Temple and Lehmann bounds for a sum of two powers in the s wave

In the continuum in three dimensions, H = −∇² + V(r) (ħ = 1, mass ½), with V(r) = r² − 1/√r. Bound the lowest level E with ℓ = 0, using N-term polynomials in r times r e^(−1.25r) or in r² times r e^(−0.5r²) as reduced radial functions. Errors are relative to the kinetic energy.

Bounds are rounded outwards (lower ones down, upper ones up), and Temple's parameter ρ is rounded down. Errors and the gap come from the printed numbers.

Temple's bound, E ≥ ⟨H⟩ − σ²/(ρ − ⟨H⟩) with σ² = ⟨H²⟩ − ⟨H⟩², follows from (H − E)(H − ρ) ≥ 0. It needs a ρ above ⟨H⟩ and no higher than the rest of this sector's spectrum. Interval arithmetic shows V ≥ 52.3143 − 0.001269/sinh²(0.15r) − 53.576775 sech²(0.15r). That Pöschl–Teller potential, a constant plus α²s(s − 1)/sinh²(αr) − α²b(b + 1) sech²(αr) with α = 0.15, s = 0.94 and b = 48.3, adds −α²(b − s − 2n)² to that constant for n nodes. It therefore has its second level at 52.3143 − (0.15·45.36)² ≈ 6.020, so take ρ = 6. For reference, node counting gives 1.963240 < E < 1.963241, with a kinetic energy near 1.64. The tables give the N-term Ritz upper bound, that state's variance and Temple bound, and Lehmann's lower bound. Brackets give errors from the middle of the node count's interval.

For u = r e^(−1.25r), Hu/u = 2.5/r − 1/√r − 1.5625 + r². ⟨1/r⟩ = 5/4 = 1.25, ⟨1/√r⟩ = 3√10 √π/16 ≈ 1.05094 and ⟨r²⟩ = 1.92, so ⟨H⟩ ≈ 2.43156. The square is 6.25/r² − 5/r^(3/2) − 6.8125/r + 3.125/√r + 2.44140625 + 5r − 2r^(3/2) − 3.125r² + r⁴, so ⟨H²⟩ ≈ 19.53125 − 8.75780 − 8.51563 + 3.28417 + 2.44141 + 6.00000 − 2.94262 − 6.00000 + 9.21600 ≈ 14.2568 and σ² ≈ 8.3443. Temple subtracts 8.3443/3.5684 ≈ 2.338.
With u normalized and ru added, the matrices of 1, H and H² are S ≈ [[1, 1.2], [1.2, 1.92]], H ≈ [[2.43156, 3.41406], [3.41406, 8.74469]] and G ≈ [[14.2568, 15.5305], [15.5305, 77.0223]]. From the unrounded entries, Ritz's equation is λ² − 10.8740λ + 20.0155 ≈ 0. Lehmann's bound, the best Temple bound in the span, is the root below ρ of det(G − ρH − λ(H − ρS)), here λ² − 28.0389λ + 7.38346 ≈ 0.
N | Ritz | its σ² | its Temple bound | Lehmann
1 | 2.44 (29%) | 8.34 | 0.09 (114%) | 0.09 (114%)
2 | 2.35 (24%) | 10.8 | −0.61 (157%) | 0.26 (104%)
3 | 2.147 (11%) | 3.77 | 1.16 (49%) | 1.67 (18%)
4 | 1.997 (2.1%) | 1.04 | 1.73 (14%) | 1.890 (4.5%)
6 | 1.979 (0.96%) | 0.908 | 1.75 (13%) | 1.918 (2.8%)
8 | 1.9646 (0.083%) | 0.107 | 1.938 (1.5%) | 1.9566 (0.40%)
At N = 8 (50 ms), the Ritz state's innermost 1% of probability carries 33% of σ², and its outermost 1% carries 59%.

For u = r e^(−0.5r²), Hu/u = 3 − 1/√r. ⟨1/√r⟩ ≈ 1.0227657, so ⟨H⟩ ≈ 1.9772343. The square is 1/r − 6/√r + 9, so ⟨H²⟩ ≈ 1.12837917 − 6.13659403 + 9.00000000 ≈ 3.9917851 and σ² ≈ 0.082330. Temple subtracts 0.082330/4.0228 ≈ 0.02047.
Adding r²u gives S ≈ [[1, 1.5], [1.5, 3.75]], H ≈ [[1.97723, 3.22154], [3.22154, 14.3735]] and G ≈ [[3.99179, 7.9804], [7.9804, 71.0768]]. From the unrounded entries, Ritz's equation is λ² − 8.082314λ + 12.02759 ≈ 0. Lehmann's is λ² − 8.846478λ + 13.48406 ≈ 0.
N | Ritz | its σ² | its Temple bound | Lehmann
1 | 1.97724 (0.85%) | 0.08233 | 1.9567 (0.40%) | 1.9567 (0.40%)
2 | 1.96671 (0.21%) | 0.0450 | 1.9555 (0.47%) | 1.9572 (0.37%)
3 | 1.96473 (0.091%) | 0.0304 | 1.9571 (0.37%) | 1.9580 (0.32%)
4 | 1.96406 (0.050%) | 0.0229 | 1.9583 (0.30%) | 1.9588 (0.27%)
6 | 1.9635898 (0.021%) | 0.015295 | 1.9598 (0.21%) | 1.9600 (0.20%)
8 | 1.96344 (0.012%) | 0.0115 | 1.9605 (0.17%) | 1.9607 (0.15%)
At N = 8 (50 ms), the Ritz state's innermost 1% of probability carries 69% of σ², and its outermost 1% carries 5%. The node count's ρ = 6.1 would take Lehmann's bound to 1.96275 (0.030%).

With ρ = 6, the tables give at best 1.9607 ≤ E ≤ 1.96344, a gap of 0.17%.